Moment hierarchy for the transverse-field Ising antiferromagnet on a modulated checkerboard lattice, J = (1, 0.3, 0.6, 0.4), h = 0.8

Spins 1/2 with Pauli matrices X, Y, Z sit on an infinite checkerboard lattice with a periodic pattern of couplings. Its 2D cell has two sites (A, B), and A(0,1) is A shifted by (0,1) cells. Each cell's six bonds form four symmetry classes:
class 1, J₁ = 1: A–A(0,1) (making chains)
class 2, J₂ = 0.3: A–B(0,−1), A–B(1,−1) (making chains)
class 3, J₃ = 0.6: A–B, A–B(1,0) (making chains)
class 4, J₄ = 0.4: B–B(1,0) (making chains)
H = Σ J ZᵢZⱼ − h Σ Xᵢ counts each bond once, with h = 0.8. Bound the ground-state energy per site, e.

Bounds and proved ranges are rounded outwards (lower ends down, upper ends up). Gaps and percentages come from the printed numbers.

Let z₁, z₂, z₃, z₄ be the means of ⟨ZZ⟩ over each class and x(A), x(B) those of ⟨X⟩ over each letter's sites. Then e = 0.5 z₁ + 0.3 z₂ + 0.6 z₃ + 0.2 z₄ − 0.4 x(A) − 0.4 x(B). Squares give a first bound. Products are symmetrized, so that anticommuting strings cancel, and a string outside H is bounded by ±1.
Call A site 0 and A(0,1), A(0,−1), B(0,−1), B(1,−1), B, B(1,0) sites 1 to 6, with T₁ = Z₀Z₁+Z₀Z₂, T₂ = Z₀Z₃+Z₀Z₄, T₃ = Z₀Z₅+Z₀Z₆ and T₄ = X₀. For V = −1.94 − 0.6 T₁ − 0.02 T₂ − 0.57 T₃ + T₄,
  0 ≤ V² = 3.7636 + 2.328 T₁ + 0.0776 T₂ + 2.2116 T₃ − 3.88 T₄ + 0.36 T₁² + 0.024 T₁T₂ + 0.684 T₁T₃ − 1.2 T₁T₄ + 0.0004 T₂² + 0.0228 T₂T₃ − 0.04 T₂T₄ + 0.3249 T₃² − 1.14 T₃T₄ + T₄².
On average T₁ = 2z₁, T₂ = 2z₂, T₃ = 2z₃, T₄ = x(A), T₁² ≤ 4, T₁T₂ ≤ 2 + 2z₃, T₁T₃ ≤ 2 + 2z₂, T₁T₄ = 0, T₂² = 2 + 2z₄, T₂T₃ ≤ 4, T₂T₄ = 0, T₃² = 2 + 2z₄, T₃T₄ = 0 and T₄² = 1, so 4.656 z₁ + 1.5232 z₂ + 4.4712 z₃ + 0.6506 z₄ − 3.88 x(A) ≥ −8.3614.
Call B site 0 and A(0,1), A(−1,1), A, A(−1,0), B(1,0), B(−1,0) sites 1 to 6, with T₁ = Z₀Z₁+Z₀Z₂, T₂ = Z₀Z₃+Z₀Z₄, T₃ = Z₀Z₅+Z₀Z₆ and T₄ = X₀. For V = −1.2 − 0.16 T₁ − 0.16 T₂ − 0.16 T₃ + T₄,
  0 ≤ V² = 1.44 + 0.384 T₁ + 0.384 T₂ + 0.384 T₃ − 2.4 T₄ + 0.0256 T₁² + 0.0512 T₁T₂ + 0.0512 T₁T₃ − 0.32 T₁T₄ + 0.0256 T₂² + 0.0512 T₂T₃ − 0.32 T₂T₄ + 0.0256 T₃² − 0.32 T₃T₄ + T₄².
On average T₁ = 2z₂, T₂ = 2z₃, T₃ = 2z₄, T₄ = x(B), T₁² ≤ 4, T₁T₂ ≤ 2 + 2z₁, T₁T₃ ≤ 2 + 2z₂, T₁T₄ = 0, T₂² ≤ 4, T₂T₃ ≤ 2 + 2z₃, T₂T₄ = 0, T₃² ≤ 4, T₃T₄ = 0 and T₄² = 1, so 0.1024 z₁ + 0.8704 z₂ + 0.8704 z₃ + 0.768 z₄ − 2.4 x(B) ≥ −3.0544.
Multiplying by 0.1018 and 0.1666 and adding gives e ≥ −1.36006 + R, with the remainder R = 0.00896 z₁ − 0.00008 z₂ − 0.00018 z₃ + 0.00583 z₄ − 0.00502 x(A) − 0.00016 x(B) (rounded away from zero). Since z₁ ≥ −1, z₂ ≤ 1, z₃ ≤ 1, z₄ ≥ −1, x(A) ≤ 1 and x(B) ≤ 1, R ≥ −0.02023. So e ≥ −1.3803.

Any state bounds e from above. These repeat a unit along the given cell vectors, perhaps with commuting or disjoint gates on top, so that interval arithmetic can evaluate them on the infinite lattice.
optimized unit | repeated by | e ≤
four unentangled spins | (1,0) (0,2) | −1.0274
four spins with 12 commuting gates exp(−iθSᶻSᶻ), one a bond, in local axes | (1,0) (0,2) | −1.0549
one 16-site cluster | (2,2) (2,−2) | −1.0451
one 16-site cluster joined by four 4-site gates | (3,−2) (1,2) | −1.0571

The matrix ⟨P†Q⟩ over any list of operators is positive semidefinite in every state. A ground state averaged over symmetries keeps its energy, so entries can be equated under translations and 2 point operations, and many vanish or coincide by spin symmetries and time reversal. Optimizing over the remaining entries, or moments, is a semidefinite program, whose dual certificate is verified in interval arithmetic. Lists are centred on A and B, with 1 included, and reach is the sum of an operator's sites' distances from the centre, in bonds. For example, with A, A(0,1), B(0,−1), B as sites 0 to 3, the matrix's real part includes
P \ Q | Z₀ | Z₁ | Z₂ | Z₃ | iY₀
Z₀ | 1 | z₁ | z₂ | z₃ | x(A)
Z₁ | z₁ | 1 | ⟨Z₁Z₂⟩ | z₂ | 0
Z₂ | z₂ | ⟨Z₁Z₂⟩ | 1 | ⟨Z₂Z₃⟩ | 0
Z₃ | z₃ | z₂ | ⟨Z₂Z₃⟩ | 1 | 0
iY₀ | x(A) | 0 | 0 | 0 | 1

rung | operators added (how many at each centre) | moments | e ≥ | relative gap to −1.0571 | seconds
1 | X, Y, Z to reach 1 (21+21); H's own bond strings to reach 1 (6+6) | 70 | −1.1052 | 4.6% | <0.1
2 | X, Y, Z to reach 2 (69+69); H's own bond strings to reach 2 (12+12) | 278 | −1.0909 | 3.2% | 0.1
3 | other Pauli strings on bonds to reach 2 (96+96) | 1396 | −1.0692 | 1.1% | 1
4 | X, Y, Z to reach 5 (357+357) | 4270 | −1.0666 | 0.90% | 34

Starting from rung 3's −1.0692, each group of operators is either dropped or extended by one shell, and the extensions' gains were used to choose rung 4:
operators | e ≥ if dropped | next reach (how many) | moments | e ≥ if extended
X, Y, Z | −1.0838 | 3 (141+141) | 2138 | −1.0676
H's own bond strings | −1.0703 | 3 (30+30) | 1769 | −1.0691
other Pauli strings on bonds | −1.0909 | not run | – | –
Dropping other Pauli strings on bonds costs most, 0.0217 or 179% of that rung's gap. Of the extensions that were run, that of X, Y, Z gains most, 0.0016 or 13% of that rung's gap.

Rung 4 raises the −1.3803 worked out above to −1.0666, with a separate certificate that isn't printed. So −1.0666 ≤ e ≤ −1.0571, which is 0.0297 to 0.0392 below the unentangled state's −1.0274. Diagonalizing 16 sites with periods (2,2) (2,−2) gives an uncertified −1.0626. Minimizing and maximizing a mean under rung 3 and e ≤ −1.0571 bounds it too.
symmetry-averaged mean | rung 4, uncertified | best trial state | proved range
z₁ | −0.763 | −0.793 | −0.899 to −0.564
z₂ | 0.198 | 0.233 | 0.022 to 0.365
z₃ | −0.273 | −0.283 | not run
z₄ | −0.117 | −0.082 | not run
x(A) | 0.490 | 0.447 | not run
x(B) | 0.903 | 0.915 | 0.800 to 0.966
ZZ on A–A(1,0) (2 steps) | 0.600 | not run | −0.438 to 0.884
ZZ on A–A(1,1) (2 steps) | −0.591 | not run | −0.882 to 0.448
ZZ on A–A(2,0) (3 steps) | 0.509 | not run | −0.881 to 0.901
ZZ on A–B(−1,1) (3 steps) | 0.154 | not run | not run
ZZ on A–A(2,2) (4 steps) | 0.511 | not run | not run

At other values of h, rung 3 and a state with commuting gates, its repeating unit and angles chosen afresh for each row, give these bounds, beside some of the rung's uncertified means:
h | e ≥ | e ≤ | relative gap | x(A) | x(B) | ZZ on A–A(1,0)
0.2 | −0.7363 | −0.7308 | 0.75% | 0.11 | 0.58 | 0.54
0.4 | −0.8241 | −0.8151 | 1.1% | 0.23 | 0.79 | 0.77
0.6 | −0.9373 | −0.9276 | 1.0% | 0.37 | 0.86 | 0.74
1 | −1.2180 | −1.1971 | 1.7% | 0.64 | 0.93 | 0.29
1.2 | −1.3818 | −1.3555 | 1.9% | 0.75 | 0.95 | 0.10
1.6 | −1.7376 | −1.7227 | 0.86% | 0.87 | 0.97 | 0.04